Raising a lower bound with dressed operators: the π electrons of 1,2,4-triazole with its C3–H7 bond stretched to 1.65 Å

1,2,4-triazole (C₂H₃N₃, SMILES c1nc[nH]n1, with its heavy atoms numbered from the left), with its C3–H7 bond stretched from 1.07 to 1.65 Å. Bond lengths in Å: C1–N2, C3–N4 1.35; N2–C3, C1–N5 1.31. We keep 6 electrons in 5 delocalized RHF/6-31G orbitals, named by their main parts, and freeze the other 30. Filled in the mean field: 1 = p(C1) + p(N2) + p(C3) + p(N4) + p(N5), 2 = p(C1) + p(N2) − p(N4), 3 = p(C1) − p(C3) − p(N4) + p(N5). Empty: 4 = p(C1) + p(N2) − p(C3) + p(N4) − p(N5), 5 = p(C1) − p(N2) + p(C3) − p(N5).

Let a_p and b_p remove an up and a down electron from orbital p, and E_pq = a_p†a_q + b_p†b_q. Then H = Σ h_pq E_pq + ½ Σ (pq|rs) (E_pq E_rs − δ_qr E_ps) is defined by these rounded integrals, with h_pq = h_qp and (pq|rs) = (qp|rs) = (rs|pq). Any others are set to zero. That can drop small repulsion integrals, apart from their mean field, which we add to h. With that and the rounding, this H is only a model of the active space. Energies are in millihartree.
h11 = −2285, h22 = −2055, h33 = −1994, h44 = −1778, h55 = −1664, h12 = 62, h13 = 6, h14 = −29, h15 = 26, h23 = −24, h24 = 53, h25 = −7, h34 = 59, h35 = 29, h45 = −8
(11|11) = 393, (11|22) = 359, (11|33) = 355, (11|44) = 383, (11|55) = 333, (22|22) = 405, (22|33) = 316, (22|44) = 346, (22|55) = 383, (33|33) = 380, (33|44) = 376, (33|55) = 354, (44|44) = 409, (44|55) = 351, (55|55) = 442
(12|12) = 106, (13|13) = 88, (14|14) = 64, (15|15) = 39, (23|23) = 30, (24|24) = 68, (25|25) = 84, (34|34) = 97, (35|35) = 71, (45|45) = 88
(11|12) = −54, (11|13) = −12, (11|14) = 18, (11|15) = −10, (11|23) = 12, (11|24) = −38, (11|25) = 10, (11|34) = −31, (11|35) = −22, (22|12) = 12, (22|13) = −29, (22|14) = 41, (22|15) = −23, (22|25) = −53, (22|35) = 28, (22|45) = −26, (33|12) = −10, (33|13) = 36, (33|14) = −28, (33|25) = 28, (33|34) = −28, (33|35) = −21, (33|45) = 32, (44|12) = −34, (44|14) = −14, (44|24) = −30, (44|25) = 18, (44|34) = −15, (44|35) = −39, (55|12) = 68, (55|13) = 17, (55|23) = −12, (55|24) = 53, (55|25) = −37, (55|34) = 17, (55|35) = 46
(12|14) = −22, (12|23) = −28, (12|24) = 67, (12|25) = −44, (12|34) = 52, (12|35) = 43, (12|45) = −15, (13|14) = −18, (13|15) = −12, (13|24) = 46, (13|25) = 34, (13|34) = −53, (13|35) = 13, (13|45) = 79, (14|23) = 28, (14|24) = −16, (14|35) = 41, (15|23) = 16, (15|25) = 33, (15|34) = 45, (15|35) = 10, (23|24) = −13, (23|25) = 32, (23|35) = 16, (23|45) = 23, (24|25) = −19, (24|35) = 36, (24|45) = 29, (25|35) = −13, (25|45) = 51, (34|35) = 22, (34|45) = −55, (35|45) = 17

E₀ is the lowest energy of this finite-basis H for 6 electrons with total spin 0. ⟨H⟩ is linear in the moments γ_pq = ⟨E_pq⟩ and Γ(pq|rs) = ⟨E_pq E_rs⟩ − δ_qr γ_ps, the spin-free one- and two-electron reduced density matrices (RDMs). As H is real, we can take the state to be real, with γ_pq = γ_qp and Γ(pq|rs) = Γ(rs|pq) = Γ(qp|sr). Minimizing ⟨H⟩ over all values of the moments that meet a chosen set of necessary conditions is a semidefinite program, and gives a lower bound (the variational 2-RDM method, or bootstrap).

Our operators are the excitations E_pq, the triplet excitations M_pq = √6 b_p†a_q, the singlet pairs S_pq = b_q a_p + b_p a_q, the triplet pairs T_pq = √6 a_q a_p, the hole pairs S† and T†, and c_p = √2 a_p and c†. The square roots only clear fractions. Averaging a state over all directions of its spin leaves γ and Γ unchanged, so we always do so, for trial states too. Then γ and Γ determine the averages of our operators' products, through ⟨a_p†a_q⟩ = γ_pq/2, ⟨a_p†b_r†b_s a_q⟩ = [2Γ(pq|rs) + Γ(ps|rq)]/6 and ⟨a_p†a_r†a_s a_q⟩ = [Γ(pq|rs) − Γ(ps|rq)]/6, and the same with a and b exchanged.

The N-representability conditions that we impose are:
- Sum rules, two for the number of electrons and one for the total spin: Σ γ_pp = 6, Σ_r Γ(pq|rr) = 5γ_pq and Σ_r Γ(pr|rq) = −γ_pq.
- The square O†O has ⟨O†O⟩ ≥ 0 for every real combination O of the operators in a chosen basis, so that their moment matrix ⟨A†B⟩ is positive semidefinite. It has a block for each type of operator, and the constant 1 counts as type E. Complete blocks give the P (S, T), Q (S†, T†) and G (E, M) conditions.

For a cubic operator O, the three-body terms cancel in the anticommutator {O†, O} = O†O + OO†, which we take as its square. So ⟨{O†, O}⟩ ≥ 0 is one more condition on the same moments (Erdahl). Cubic operators in the basis get blocks of their own, with entries ⟨{A†, B}⟩. The blocks Ec and Ma hold the products E_pq c_r (spin 1/2) and M_pq a_r (spin 3/2), and if complete they give the T2 condition. Sc and Ta hold S_pq c_r (spin 1/2) and T_pq a_r (spin 3/2), and give T1. Not all are independent, as S_pq c_r + S_qr c_p + S_rp c_q = 0.

This H is small enough to diagonalize, so we do that first. To make a trial state, we take the main kets of the exact lowest state, and optimize and round their amplitudes. This trial state, which we don't normalize, gives an upper bound. In its kets, pq creates the singlet pair a_p†b_q† + a_q†b_p†, and pp creates a_p†b_p†.
ψ = 500|11 22 33⟩ − 73|11 22 44⟩ − 46|11 33 55⟩ − 36|11 22 55⟩ − 31|11 33 44⟩ + 29|13 22 45⟩ − 28|11 24 35⟩ − 24|22 33 44⟩ + 21|12 33 55⟩ − 18|11 22 45⟩ − 16|22 33 55⟩ + 14|11 33 45⟩ + 13|11 44 55⟩ − 9|12 33 44⟩ − 8|11 25 34⟩ + 7|13 22 55⟩ − 6|11 24 33⟩ + 6|22 44 55⟩ + 5|11 22 34⟩ − 5|11 23 55⟩ − 4|12 44 55⟩ − 4|14 22 33⟩ + 4|15 22 33⟩ + 4|33 44 55⟩ + 3|11 22 35⟩ − 3|11 23 44⟩ + 3|11 24 55⟩ − 3|13 24 55⟩ − 2|11 25 44⟩ − 2|12 33 45⟩ + 2|12 35 44⟩ − 2|13 44 55⟩ + 2|14 22 55⟩ + |13 22 44⟩ + |15 22 34⟩ − |22 33 45⟩
Its energy is U ≈ −7876.602, and its correlation energy, counted from its first ket, is 59. The orbitals hold 1.98, 1.96, 1.92, 0.08 and 0.06 electrons. By the gap we mean U minus the lower bound, and by a gain or loss a rise or fall of the lower bound. We also use E₀ to judge our progress and decide when to stop.

We start with every linear and quadratic operator in the basis. The bound is then −7881.56.

The solver's cost grows with the size of the moment matrix, so here we add dressed operators: fixed combinations of up to 7 terms, each of which takes only one row. To find candidates, we take the matrix that each cubic block would have if it were complete, as 1 − θ times its value at the minimizer plus θ times its value in ψ. We search it for small submatrices with a negative eigenvalue, and round the lowest eigenvectors of the most promising. There are three ways to use each: imposing only its own square, adding it to the basis as one operator, so that it can mix with the others in its block, and adding each of its terms separately. Each way includes the one before. At each step we try each candidate as one operator, and keep the one that gains most. Afterwards we compare the three ways for the winner and a random sample of the others. Choices are made before rounding, and ties or very near ties are broken arbitrarily. Gains, losses and computed bounds follow from the rounded gaps, so a very small gain or loss shows as zero. Moments, matrix entries, weights and other diagnostics are each rounded from unrounded values, so they can disagree in the last digits, or show as zero when small. Numbers are computed in floating point unless they are called proved. Proved bounds are rounded outwards, and the windows between them come from the printed numbers, as do percentages. By the minimizer we mean the optimal moments, taken near their analytic centre if they aren't unique.

The dual solution is a certificate: it writes ⟨H⟩ as the bound plus nonnegative terms, such as weighted squares. A term's slack is its value in ψ, so the slacks add up to the gap and show where the bound, or ψ, falls short. In a tight certificate, an operator's square can therefore have a large weight only if the operator nearly annihilates ψ. A certificate's split into squares isn't unique, so squares that we quote in different places can come from different splits. If a square averages to −v at the minimizer, forcing it up to zero should raise the bound by about kv²/2, where k is its stiffness. A new operator often gains more than that, since it allows other squares too. One extra solve gives the stiffness of every square: 1/k = gᵀ(∇²Φ)⁻¹g, where g is the gradient of that average with respect to the independent moments, and Φ = −μ Σ log det is the interior-point solver's barrier, summed over the blocks and scalar inequalities, at the central path's point with μ = gap/200.

Step 1. The gap is 4.96. We try 13 candidates, and show 5.
Terms with most slack, taking at most one from each block: the square of E34 − 0.5 E25 − 0.49 E13 − 0.45 E54 + … with weight 80 has 0.7; the square of S25† + 0.59 S15† + 0.41 S13† + 0.4 S24† + … with weight 57 has 0.6.
The off-diagonal moments that lower the minimizer's energy most, relative to ψ, are Γ(24|24) = −0.17 (−0.12 in ψ; coefficient 68 in ⟨H⟩, counting every term with this moment), Γ(45|54) = −0.010 (0.014 in ψ; coefficient 88 in ⟨H⟩), Γ(25|25) = −0.202 (−0.179 in ψ; coefficient 84 in ⟨H⟩) and Γ(15|34) = −0.115 (−0.102 in ψ; coefficient 90 in ⟨H⟩).
The minimizer has γ22 = 1.949 (1.959 in ψ) and Γ(24|42) = −0.043 (−0.052 in ψ; coefficient 68 in ⟨H⟩). For A = M22a4, B = M54a5 and C = M12a4,
⟨{A†, A}⟩ = 3γ22 − 3Γ(22|22) − Γ(22|44) − 2Γ(24|42) = 0.000
⟨{A†, B}⟩ = Γ(22|55) + 2Γ(25|52) = −0.013, ⟨{B†, B}⟩ = 3γ55 − Γ(44|55) − 2Γ(45|54) − 3Γ(55|55) = 0.018
⟨{A†, C}⟩ = 3γ12 − 3Γ(12|22) − 2Γ(12|44) − Γ(14|42) = −0.020, ⟨{B†, C}⟩ = Γ(12|55) + 2Γ(15|52) = −0.016, ⟨{C†, C}⟩ = 3γ11 − 2Γ(11|22) − 2Γ(11|44) − Γ(12|21) − Γ(14|41) + Γ(22|44) − Γ(24|42) = 0.06
So O = A + 0.6B + 0.4C has ⟨{O†, O}⟩ = −0.023, against 0.0046 in ψ.
θ | O | ⟨{O†, O}⟩ | in ψ | k | kv²/2 | gain from its square | as one operator | as separate terms
0 | M22a4 + 0.6 M54a5 + 0.4 M12a4 | −0.023 | 0.0046 | 1300 | 0.34 | 0.34 | 0.34 | 0.34
0.7 | M22a4 + 0.6 M54a5 + 0.5 M12a4 − 0.5 M22a5 + 0.2 M21a4 + 0.2 M32a4 − 0.04 M52a3 | −0.053 | 0.0036 | 690 | 1.0 | 0.69 | 0.69 | 0.75
0 | M22a4 + 0.8 M44a5 + 0.6 M32a5 + 0.5 M23a5 | −0.041 | 0.014 | 770 | 0.65 | 0.52 | 0.52 | 0.59
0 | S45c2 − 0.9 S25c4 − 0.3 S44c2 + 0.2 S13c2 | −0.058 | 0.018 | 280 | 0.47 | 0.46 | 0.46 | 0.54
0.7 | S45c2 − 0.9 S25c4 − 0.4 S44c2 + 0.3 S44c3 + 0.2 S13c2 − 0.01 S11c2 | −0.069 | 0.0084 | 270 | 0.64 | 0.65 | 0.65 | 0.75
We keep M22a4 + 0.6 M54a5 + 0.5 M12a4 − 0.5 M22a5 + 0.2 M21a4 + 0.2 M32a4 − 0.04 M52a3. Since M21a4 puts an electron into the nearly full orbital 2, and its adjoint puts an electron into the nearly full orbital 1, both nearly annihilate ψ, and its square averages to only 0.056 there.

Step 2. The gap is 4.27. We try 12 candidates, and show 4.
The minimizer has Γ(44|44) = 0.067 (0.054 in ψ) and Γ(24|43) = 0.009 (0.004 in ψ; coefficient 0 in ⟨H⟩). For A = M32a5, B = M44a5, C = M23a5 and D = M41a2,
⟨{A†, A}⟩ = 3γ33 − 2Γ(22|33) + Γ(22|55) − Γ(23|32) − Γ(25|52) − 2Γ(33|55) − Γ(35|53) = 0.079
⟨{A†, B}⟩ = −Γ(23|44) − 2Γ(24|43) = −0.024, ⟨{B†, B}⟩ = 3γ44 − 3Γ(44|44) − Γ(44|55) − 2Γ(45|54) = 0.021
⟨{A†, C}⟩ = −3Γ(23|23) = −0.096, ⟨{B†, C}⟩ = −Γ(23|44) − 2Γ(24|43) = −0.024, ⟨{C†, C}⟩ = 3γ22 − 2Γ(22|33) − 2Γ(22|55) − Γ(23|32) − Γ(25|52) + Γ(33|55) − Γ(35|53) = 0.20
⟨{A†, D}⟩ = Γ(14|35) + 2Γ(15|34) = −0.34, ⟨{B†, D}⟩ = Γ(14|25) − Γ(15|24) = 0.03, ⟨{C†, D}⟩ = 0, ⟨{D†, D}⟩ = 3γ44 + Γ(11|22) − 2Γ(11|44) − Γ(12|21) − Γ(14|41) − 2Γ(22|44) − Γ(24|42) = 5.63
So O = A + B + 0.5C + 0.06D has ⟨{O†, O}⟩ = −0.035, against 0.022 in ψ.
θ | O | ⟨{O†, O}⟩ | in ψ | k | kv²/2 | gain from its square | as one operator | as separate terms
0 | M32a5 + 0.6 M23a5 + 0.6 M44a5 − 0.4 M22a5 + 0.3 M31a5 − 0.3 M52a5 + 0.05 M41a2 | −0.052 | 0.020 | 360 | 0.49 | 0.39 | 0.43 | 0.63
0 | M32a5 + M44a5 + 0.5 M23a5 + 0.06 M41a2 | −0.035 | 0.022 | 260 | 0.16 | 0.14 | 0.19 | 0.34
0 | M23a4 + 0.9 M32a4 − 0.7 M12a5 − 0.7 M22a4 − 0.5 M32a5 | −0.043 | 0.016 | 200 | 0.18 | 0.16 | 0.16 | 0.31
0.7 | S45c2 − 0.5 S25c4 + 0.4 S44c3 − 0.3 S44c2 + 0.15 S13c2 + 0.02 S11c3 | −0.030 | 0.0034 | 610 | 0.27 | 0.31 | 0.31 | 0.36
We keep M32a5 + 0.6 M23a5 + 0.6 M44a5 − 0.4 M22a5 + 0.3 M31a5 − 0.3 M52a5 + 0.05 M41a2. Since M31a5 takes an electron from the nearly empty orbital 5, and its adjoint puts an electron into the nearly full orbital 1, both nearly annihilate ψ, and its square averages to only 0.058 there.

Step 3. The gap is 3.84. We try 12 candidates, and show 6.
Slack in each block or other part of the certificate, leaving out any that rounds to zero: E 1.34, M 0.67, S 0.67, S† 0.47, T† 0.39, Ma 0.30.
The minimizer has Γ(22|24) = −0.006 (−0.024 in ψ; coefficient 0 in ⟨H⟩). For A = M22a4, B = M42a4, C = M42a5 and D = M12a4,
⟨{A†, A}⟩ = 3γ22 − 3Γ(22|22) − Γ(22|44) − 2Γ(24|42) = 0.0117
⟨{A†, B}⟩ = 3γ24 − 3Γ(22|24) − 3Γ(24|44) = −0.0081, ⟨{B†, B}⟩ = 3γ44 − Γ(22|44) − 2Γ(24|42) − 3Γ(44|44) = 0.033
⟨{A†, C}⟩ = −3Γ(24|54) = 0.0118, ⟨{B†, C}⟩ = Γ(22|45) − Γ(24|52) − 3Γ(44|45) = 0.034, ⟨{C†, C}⟩ = 3γ44 − 2Γ(22|44) + Γ(22|55) − Γ(24|42) − Γ(25|52) − 2Γ(44|55) − Γ(45|54) = 0.064
⟨{A†, D}⟩ = 3γ12 − 3Γ(12|22) − 2Γ(12|44) − Γ(14|42) = −0.026, ⟨{B†, D}⟩ = 3γ14 − Γ(12|24) − 2Γ(14|22) − 3Γ(14|44) = −0.003, ⟨{C†, D}⟩ = −3Γ(14|54) = 0.001, ⟨{D†, D}⟩ = 3γ11 − 2Γ(11|22) − 2Γ(11|44) − Γ(12|21) − Γ(14|41) + Γ(22|44) − Γ(24|42) = 0.08
So O = A + 0.6B − 0.5C + 0.3D has ⟨{O†, O}⟩ = −0.012, against 0.026 in ψ.
θ | O | ⟨{O†, O}⟩ | in ψ | k | kv²/2 | gain from its square | as one operator | as separate terms
0 | M22a4 + 0.5 M42a4 + 0.4 M12a4 − 0.4 M42a5 − 0.04 M52a3 | −0.016 | 0.013 | 970 | 0.12 | 0.14 | 0.27 | 0.40
0 | M22a4 + 0.6 M42a4 − 0.5 M42a5 + 0.5 M54a5 + 0.4 M12a4 | −0.026 | 0.019 | 500 | 0.17 | 0.16 | 0.28 | 0.41
0 | M22a4 + 0.6 M42a4 − 0.5 M42a5 + 0.3 M12a4 | −0.012 | 0.026 | 630 | 0.05 | 0.05 | 0.23 | 0.30
0 | S44c3 + 0.5 S25c3 − 0.5 S55c3 + 0.3 S15c3 − 0.2 S24c3 − 0.1 S12c3 | −0.036 | 0.015 | 280 | 0.18 | 0.18 | 0.18 | 0.22
0.7 | S44c3 − 0.5 S55c3 − 0.3 S34c5 − 0.08 S12c3 + 0.03 S11c3 + 0.02 S22c3 | −0.023 | 0.0026 | 330 | 0.09 | 0.10 | 0.10 | 0.12
0.7 | S44c3 − 0.5 S55c3 − 0.3 S34c5 − 0.1 S12c3 + 0.03 S11c3 | −0.024 | 0.0047 | 310 | 0.09 | 0.10 | 0.10 | 0.10
We keep M22a4 + 0.6 M42a4 − 0.5 M42a5 + 0.5 M54a5 + 0.4 M12a4.

Step 4. The gap is 3.56. We try 11 candidates, and show 5.
Terms with most slack: the square of E34 − 0.65 E13 − 0.47 E54 − 0.46 E45 + … with weight 84 has 0.7; the square of T34† + 0.88 T15† + 0.61 T25† + 0.37 T12† + … with weight 20 has 0.33; the square of M25 − 0.85 M14 − 0.63 M45 − 0.51 M12 + … with weight 10 has 0.28.
Off the diagonal, the energy is lowered most by Γ(11|24) = −0.021 (−0.045 in ψ; coefficient −76 in ⟨H⟩), Γ(15|34) = −0.121 (−0.102 in ψ; coefficient 90 in ⟨H⟩), Γ(45|54) = −0.003 (0.014 in ψ; coefficient 88 in ⟨H⟩) and Γ(34|34) = −0.293 (−0.278 in ψ; coefficient 97 in ⟨H⟩).
θ | O | ⟨{O†, O}⟩ | in ψ | k | kv²/2 | gain from its square | as one operator | as separate terms
0.7 | M13a4 + M23a4 + 0.8 M31a4 + 0.8 M33a4 + 0.6 M32a4 − 0.1 M41a3 − 0.05 M42a3 | −0.071 | 0.012 | 84 | 0.21 | 0.18 | 0.29 | 0.39
0.7 | M23a4 + 0.9 M13a4 + 0.8 M31a4 + 0.7 M33a4 + 0.4 M32a4 − 0.1 M41a3 | −0.054 | 0.014 | 120 | 0.17 | 0.15 | 0.25 | 0.35
0 | M13a4 + M23a4 + 0.7 M31a4 + 0.7 M33a4 + 0.6 M32a4 − 0.1 M41a3 − 0.1 M42a3 | −0.055 | 0.031 | 77 | 0.12 | 0.10 | 0.23 | 0.39
0 | M13a4 + M23a4 + 0.6 M33a4 + 0.4 M32a4 + 0.3 M31a4 | −0.029 | 0.025 | 160 | 0.07 | 0.07 | 0.17 | 0.24
0.7 | S44c3 − 0.55 S55c3 − 0.1 S12c3 + 0.03 S11c3 | −0.025 | 0.0061 | 320 | 0.10 | 0.11 | 0.11 | 0.11
We keep M13a4 + M23a4 + 0.8 M31a4 + 0.8 M33a4 + 0.6 M32a4 − 0.1 M41a3 − 0.05 M42a3. To see why M31a4 and M41a3 go together, note that M31a4|11 22 44⟩ = −M41a3|11 22 33⟩. These kets have amplitudes −73 and 500 in ψ, so they cancel in M31a4 − 0.15 M41a3. Its square averages to 0.042 in ψ, against 0.16 for M31a4 alone.

Step 5. The gap is 3.27. We try 7 candidates, and show 4.
θ | O | ⟨{O†, O}⟩ | in ψ | k | kv²/2 | gain from its square | as one operator | as separate terms
0 | M33a4 + 0.8 M54a5 + 0.7 M53a4 − 0.6 M23a5 + 0.4 M43a5 + 0.3 M12a4 − 0.3 M13a5 | −0.026 | 0.034 | 200 | 0.07 | 0.06 | 0.10 | 0.26
0 | M33a4 + 0.7 M53a4 + 0.6 M54a5 − 0.5 M23a5 − 0.4 M13a5 + 0.4 M43a5 | −0.017 | 0.031 | 250 | 0.04 | 0.03 | 0.07 | 0.22
0 | M44a5 + 0.7 M42a5 + 0.4 M52a4 + 0.3 M32a4 + 0.3 M53a5 | −0.011 | 0.021 | 500 | 0.03 | 0.03 | 0.07 | 0.14
0 | M33a5 + 0.5 M12a5 + 0.4 M31a4 − 0.4 M32a5 − 0.2 M23a5 | −0.0028 | 0.016 | 810 | <0.01 | 0.00 | 0.03 | 0.17
We keep M33a4 + 0.8 M54a5 + 0.7 M53a4 − 0.6 M23a5 + 0.4 M43a5 + 0.3 M12a4 − 0.3 M13a5.

Step 6. The gap is 3.17. We try 10 candidates, and show 4.
The minimizer has Γ(23|23) = 0.030 (0.026 in ψ; coefficient 30 in ⟨H⟩) and Γ(11|55) = 0.107 (0.101 in ψ). For A = M23a4, B = M12a5, C = M32a4 and D = M23a5,
⟨{A†, A}⟩ = 3γ22 − 2Γ(22|33) − 2Γ(22|44) − Γ(23|32) − Γ(24|42) + Γ(33|44) − Γ(34|43) = 0.0837
⟨{A†, B}⟩ = 0, ⟨{B†, B}⟩ = 3γ11 − 2Γ(11|22) − 2Γ(11|55) − Γ(12|21) − Γ(15|51) + Γ(22|55) − Γ(25|52) = 0.0637
⟨{A†, C}⟩ = −3Γ(23|23) = −0.0912, ⟨{B†, C}⟩ = −2Γ(13|45) − Γ(15|43) = 0.0737, ⟨{C†, C}⟩ = 3γ33 − 2Γ(22|33) + Γ(22|44) − Γ(23|32) − Γ(24|42) − 2Γ(33|44) − Γ(34|43) = 0.2166
⟨{A†, D}⟩ = −2Γ(22|45) − Γ(24|52) + Γ(33|45) − Γ(34|53) = −0.0688, ⟨{B†, D}⟩ = −3Γ(12|32) = 0.0083, ⟨{C†, D}⟩ = 0, ⟨{D†, D}⟩ = 3γ22 − 2Γ(22|33) − 2Γ(22|55) − Γ(23|32) − Γ(25|52) + Γ(33|55) − Γ(35|53) = 0.220
So O = A − 0.8B + 0.7C + 0.3D has ⟨{O†, O}⟩ = −0.0051, against 0.011 in ψ.
θ | O | ⟨{O†, O}⟩ | in ψ | k | kv²/2 | gain from its square | as one operator | as separate terms
0 | M42a5 + 0.7 M44a5 + 0.5 M52a4 − 0.4 M22a5 + 0.4 M32a4 + 0.2 M41a5 + 0.04 M14a5 | −0.030 | 0.018 | 280 | 0.13 | 0.15 | 0.22 | 0.32
0 | M42a5 + M44a5 − 0.7 M22a5 + 0.6 M32a4 + 0.4 M52a4 | −0.015 | 0.046 | 140 | 0.02 | 0.02 | 0.10 | 0.19
0 | M23a4 − 0.9 M12a5 + 0.7 M32a4 − 0.3 M22a4 + 0.3 M23a5 | −0.0072 | 0.0091 | 450 | 0.01 | 0.01 | 0.08 | 0.21
0 | M23a4 − 0.8 M12a5 + 0.7 M32a4 + 0.3 M23a5 | −0.0051 | 0.011 | 540 | 0.01 | 0.01 | 0.07 | 0.19
We keep M42a5 + 0.7 M44a5 + 0.5 M52a4 − 0.4 M22a5 + 0.4 M32a4 + 0.2 M41a5 + 0.04 M14a5.

Step 7. The gap is 2.952. We try 8 candidates, and show 6.
The minimizer has γ55 = 0.070 (0.063 in ψ) and γ44 = 0.086 (0.081 in ψ). For A = S34c2, B = S15c2, C = S55c2 and D = S44c2,
⟨{A†, A}⟩ = 4 − 2γ22 − 2γ33 − 2γ44 + Γ(22|33) + Γ(22|44) + 2Γ(33|44) + 2Γ(34|43) = 0.02326
⟨{A†, B}⟩ = 2Γ(13|54) + 2Γ(14|53) = −0.02885, ⟨{B†, B}⟩ = 4 − 2γ11 − 2γ22 − 2γ55 + Γ(11|22) + 2Γ(11|55) + 2Γ(15|51) + Γ(22|55) = 0.0576
⟨{A†, C}⟩ = 4Γ(35|45) = −0.01573, ⟨{B†, C}⟩ = −4γ15 + 2Γ(15|22) + 4Γ(15|55) = −0.01471, ⟨{C†, C}⟩ = 8 − 4γ22 − 8γ55 + 4Γ(22|55) + 4Γ(55|55) = 0.1019
⟨{A†, D}⟩ = −4γ34 + 2Γ(22|34) + 4Γ(34|44) = −0.0075, ⟨{B†, D}⟩ = 4Γ(14|54) = 0.0016, ⟨{C†, D}⟩ = 4Γ(45|45) = 0.1204, ⟨{D†, D}⟩ = 8 − 4γ22 − 8γ44 + 4Γ(22|44) + 4Γ(44|44) = 0.269
So O = A + 0.6B + 0.45C − 0.18D has ⟨{O†, O}⟩ = −0.00052, against 0.018 in ψ.
θ | O | ⟨{O†, O}⟩ | in ψ | k | kv²/2 | gain from its square | as one operator | as separate terms
0 | M21a5 + 0.7 M23a4 − 0.3 M32a5 − 0.1 M51a2 − 0.07 M41a3 + 0.06 M42a3 | −0.010 | 0.0053 | 1400 | 0.070 | 0.064 | 0.128 | 0.290
0.7 | M21a5 + 0.8 M23a4 − 0.39 M32a5 + 0.23 M31a4 − 0.11 M51a2 − 0.104 M41a3 + 0.06 M42a3 | −0.012 | 0.0044 | 1500 | 0.11 | 0.105 | 0.173 | 0.367
0 | S34c2 + 0.8 S55c2 + 0.6 S15c2 − 0.4 S44c2 − 0.05 S22c1 | −0.011 | 0.026 | 220 | 0.013 | 0.013 | 0.013 | 0.016
0 | S34c2 + 0.6 S15c2 + 0.5 S55c2 − 0.3 S44c2 − 0.2 S45c3 | −0.0029 | 0.021 | 490 | 0.002 | 0.002 | 0.002 | 0.003
0 | S34c2 + 0.6 S15c2 + 0.4 S55c2 − 0.35 S45c2 − 0.1 S55c3 | −0.00087 | 0.018 | 1100 | <0.001 | 0.000 | 0.000 | 0.000
0 | S34c2 + 0.6 S15c2 + 0.45 S55c2 − 0.18 S44c2 | −0.00052 | 0.018 | 720 | <0.001 | 0.000 | 0.000 | 0.000
We keep M21a5 + 0.8 M23a4 − 0.39 M32a5 + 0.23 M31a4 − 0.11 M51a2 − 0.104 M41a3 + 0.06 M42a3. Note that M21a5|11 33 55⟩ = −M51a2|11 22 33⟩. These kets have amplitudes −46 and 500 in ψ, so they cancel in M21a5 − 0.092 M51a2. Its square averages to 0.056 in ψ, against 0.11 for M21a5 alone.

Step 8. The gap is 2.779. We try 8 candidates, and show 5.
Slack by part: E 0.99, M 0.32, S 0.29, S† 0.38, T† 0.16, Ma 0.64.
θ | O | ⟨{O†, O}⟩ | in ψ | k | kv²/2 | gain from its square | as one operator | as separate terms
0 | M43a4 − M53a5 + 0.6 M42a5 − 0.6 M51a4 + 0.5 M43a5 + 0.3 M41a4 + 0.1 M14a5 | −0.025 | 0.021 | 240 | 0.075 | 0.083 | 0.251 | 0.407
0 | M43a4 − 0.9 M53a5 + 0.6 M42a5 − 0.6 M51a4 + 0.4 M43a5 + 0.1 M14a5 | −0.019 | 0.023 | 280 | 0.051 | 0.058 | 0.225 | 0.316
0.7 | M33a5 + 0.9 M11a5 − 0.66 M44a5 + 0.2 M23a4 + 0.16 M43a4 − 0.04 M51a2 + 0.02 M34a5 | −0.0071 | 0.0024 | 540 | 0.014 | 0.016 | 0.135 | 0.291
0.7 | S45c2 − 0.5 S25c4 + 0.4 S44c3 − 0.3 S44c2 + 0.15 S13c2 + 0.02 S11c3 − 0.01 S11c2 | −0.017 | 0.0024 | 1000 | 0.14 | 0.166 | 0.166 | 0.186
0 | S34c2 + 0.5 S15c2 + 0.3 S24c3 + 0.23 S55c2 − 0.15 S45c2 | −0.00078 | 0.0095 | 3300 | 0.001 | 0.001 | 0.001 | 0.002
We keep M43a4 − M53a5 + 0.6 M42a5 − 0.6 M51a4 + 0.5 M43a5 + 0.3 M41a4 + 0.1 M14a5.

Step 9. The gap is 2.528. We try 7 candidates, and show 5.
Off the diagonal, the energy is lowered most by Γ(24|24) = −0.140 (−0.119 in ψ; coefficient 68 in ⟨H⟩), Γ(24|35) = −0.197 (−0.183 in ψ; coefficient 72 in ⟨H⟩) and Γ(15|34) = −0.112 (−0.102 in ψ; coefficient 90 in ⟨H⟩).
θ | O | ⟨{O†, O}⟩ | in ψ | k | kv²/2 | gain from its square | as one operator | as separate terms
0 | M33a5 + 0.7 M11a5 + 0.2 M12a5 + 0.2 M31a4 − 0.2 M53a4 − 0.2 M53a5 − 0.04 M51a2 | −0.0057 | 0.0051 | 2600 | 0.042 | 0.052 | 0.197 | 0.355
0 | M33a5 + 0.7 M11a5 + 0.2 M12a5 + 0.2 M31a4 − 0.1 M53a4 − 0.04 M51a2 | −0.0035 | 0.0045 | 3000 | 0.018 | 0.022 | 0.173 | 0.324
0.7 | M33a5 + 0.9 M11a5 − 0.7 M44a5 − 0.24 M53a5 + 0.2 M23a4 − 0.04 M51a2 + 0.03 M34a5 | −0.010 | 0.0028 | 570 | 0.029 | 0.031 | 0.175 | 0.316
0 | M11a5 + 0.9 M33a5 − 0.6 M44a5 − 0.4 M21a5 + 0.2 M52a5 | −0.0017 | 0.0070 | 650 | 0.001 | 0.001 | 0.104 | 0.243
0 | S45c2 − 0.8 S34c2 − 0.6 S15c2 + 0.4 S23c4 − 0.4 S55c2 + 0.2 S55c3 + 0.1 S13c2 | −0.017 | 0.022 | 530 | 0.077 | 0.077 | 0.077 | 0.087
We keep M33a5 + 0.7 M11a5 + 0.2 M12a5 + 0.2 M31a4 − 0.2 M53a4 − 0.2 M53a5 − 0.04 M51a2.

Step 10. The gap is 2.331. We try 1 candidate.
θ | O | ⟨{O†, O}⟩ | in ψ | k | kv²/2 | gain from its square | as one operator | as separate terms
0 | M44a5 + 0.4 M22a5 − 0.4 M52a5 + 0.3 M41a4 − 0.22 M23a4 + 0.2 M43a5 + 0.02 M51a2 | −0.0022 | 0.0057 | 2500 | 0.006 | 0.006 | 0.122 | 0.207
We keep M44a5 + 0.4 M22a5 − 0.4 M52a5 + 0.3 M41a4 − 0.22 M23a4 + 0.2 M43a5 + 0.02 M51a2.

Step 11. The gap is 2.209. We try 2 candidates.
θ | O | ⟨{O†, O}⟩ | in ψ | k | kv²/2 | gain from its square | as one operator | as separate terms
0 | M21a5 + 0.7 M23a4 + 0.3 M21a2 − 0.3 M32a5 − 0.1 M51a2 − 0.07 M41a3 + 0.06 M42a3 | −0.00088 | 0.0079 | 3900 | 0.002 | 0.002 | 0.101 | 0.238
0 | S45c2 − 0.6 S34c2 − 0.5 S15c2 − 0.4 S55c2 + 0.4 S55c3 + 0.3 S45c1 + 0.07 S13c2 | −0.0093 | 0.013 | 860 | 0.037 | 0.035 | 0.035 | 0.046
We keep M21a5 + 0.7 M23a4 + 0.3 M21a2 − 0.3 M32a5 − 0.1 M51a2 − 0.07 M41a3 + 0.06 M42a3.

With 11 dressed operators, the bound is −7878.710 and the gap is 2.108. We stop here to keep the program small. The operators' squares alone would leave a gap of 3.19, and their separate terms (37 operators) would leave 0.843.
For comparison, a greedy search with up to 11 plain operators, which also adds many operators at once and prunes them, picks these, with the gap after each: M22a4, M23a5, M32a5, M42a4 and M44a5 → 4.16; M33a4 → 4.01; M12a4, M42a5 and M54a5 → 3.70; M52a3 → 3.58; M22a5 → 3.44.

Completing every cubic block would leave a gap of 0.123.

The sum-of-squares certificate for the conditions that we chose, rounded to rational numbers and verified in exact arithmetic, proves E₀ ≥ −7878.711. These are some of its main squares:
weight | operator | slack
171 | S13† − 0.21 S22† − 0.17 S34† + 0.17 S24† + … | 0.02
92 | S11† + 0.42 S33† + 0.29 S22† + 0.13 S44† + … | 0.03
88 | E24 − 0.46 E14 + 0.36 E35 + 0.29 E34 + … | 0.22
70 | E34 − 0.62 E25 + 0.37 E15 − 0.43 + … | 0.38
35 | S55 + 0.63 S44 − 0.42 S45 + 0.15 S22 + … | 0.11
25 | M33a5 + 0.81 M22a4 + 0.7 M11a5 − 0.43 M53a5 + … | 0.12
Note that S55|11 33 55⟩ = S22|11 22 33⟩. These kets have amplitudes −46 and 500 in ψ, so they cancel in S55 + 0.092 S22. Its square averages to 0.042 in ψ, against 0.075 for S55 alone.

With the trial state, we have proved −7878.711 ≤ E₀ ≤ −7876.602, a window of 2.109, or 3.6% of ψ's correlation energy. Our earlier diagonalization gave E₀ ≈ −7876.708, so the lower bound is off by 2.003 and the upper by 0.106.